The spin of seven strongly repelling electrons on a complete bipartite graph of 3 and 5 sites

The eight sites have one orbital each, and the 15 bonds are 3–4, 1–4, 1–5, 1–6, 1–7, 1–8, 2–4, 2–5, 2–6, 2–7, 2–8, 3–5, 3–6, 3–7 and 3–8. The Hamiltonian is H = −t Σ hᵢⱼ + U Σ nᵢ↑nᵢ↓, where hᵢⱼ = Σσ (c†ᵢσ cⱼσ + h.c.) hops along a bond. Here t = 1, so energies are in units of t.

This finite Hubbard model holds seven electrons, and E(S) is its lowest energy with total spin S. Which spin does the ground state have at large U, and from which U on can that be proved?

Each U that suffices for the proof is rounded up, and any U up to which a trial state wins is rounded down. Ratios come from the printed numbers.

The one-electron levels are ±3.873 and 0 (six times). The fully polarized state fills the lowest seven, for an energy of −3.8730 at any U. There is one hole, and the product of the matrix elements −t is positive around every loop, so Nagaoka's theorem puts that state among the lowest at U = ∞. Let T be the hopping, P project on states with no doubly occupied site, and Q = 1 − P. At U = ∞ only PTP is left.

S | multiplets in P | in Q | lowest of T | lowest of PTP
1/2 | 112 | 2240 | −7.7460 | −2.8284
3/2 | 112 | 1232 | −7.7460 | −3.3166
5/2 | 48 | 168 | −7.7460 | −3.6056
7/2 | 8 | 0 | −3.8730 | −3.8730

The octet wins at U = ∞, and since that state feels no repulsion, its energy E* ≈ −3.8730 is an upper bound at every U. For another spin, let γ be the height of PTP above E*, and κ the depth of T below E*, so that Q(H − E*)Q ≥ U − κ. With B = QTP, the Schur complement shows that this spin lies above E* once U > κ + ‖B(PTP − E*)⁻¹B†‖, and more crudely once U > κ + ‖B‖²/γ. For S = 5/2 the crude value is about 3.8730 + 19.66/0.2674. Keeping all of QHQ gives the exact U at which the spin passes E*. Each value is rounded up and verified (6.5 s in all), and covers every larger U.

S | κ | γ | ‖B‖² | U that suffices: crude | with the resolvent | with all of QHQ
1/2 | 3.8730 | 1.0446 | 33.96 | 36.4 | 21.2 | 15.4
3/2 | 3.8730 | 0.5564 | 30.00 | 57.8 | 25.2 | 20.1
5/2 | 3.8730 | 0.2674 | 19.66 | 77.4 | 27.3 | 22.6

So the ground state is an octet for every U ≥ 22.6. The crude test asks for 3.4 times that, and the resolvent for 1.21 times. A trial state with S = 5/2 beats E* at U = 22.5 and below. Uncertified values of E(S) − E*, for the spins that depend on U, are:

U | S = 1/2 | S = 3/2 | S = 5/2
1 | −3.176 | −3.225 | −3.208
2 | −2.603 | −2.671 | −2.622
5 | −1.425 | −1.455 | −1.373
10 | −0.467 | −0.529 | −0.472
20 | 0.227 | −0.002 | −0.036
50 | 0.708 | 0.331 | 0.149
100 | 0.875 | 0.444 | 0.209

Other electron numbers N < 8 go the same way.

N | E* | other S | κ | γ | ‖B‖² | U with the resolvent | with all of QHQ
2 | −6.6332 (S = 0) | 1 | −2.7602 | 2.7602 | 0.00 | 0 | 0
3 | −6.2075 (S = 1/2) | 3/2 | −2.3345 | 2.3345 | 0.00 | 0 | 0
4 | −5.8310 (S = 0) | 1 | 1.9150 | 0.1280 | 24.00 | 74.2 | 68.2
4 | the same | 2 | −1.9580 | 1.9580 | 0.00 | 0 | 0
5 | −5.3259 (S = 1/2) | 3/2 | 2.4201 | 0.2706 | 21.51 | 37.8 | 32.6
5 | the same | 5/2 | −1.4529 | 1.4529 | 0.00 | 0 | 0
6 | −4.6743 (S = 1) | 0 | 3.0717 | 0.2191 | 32.00 | 59 | 53.3
6 | the same | 2 | 3.0717 | 0.1125 | 24.00 | 71.5 | 66.6
6 | the same | 3 | −0.8013 | 0.8013 | 0.00 | 0 | 0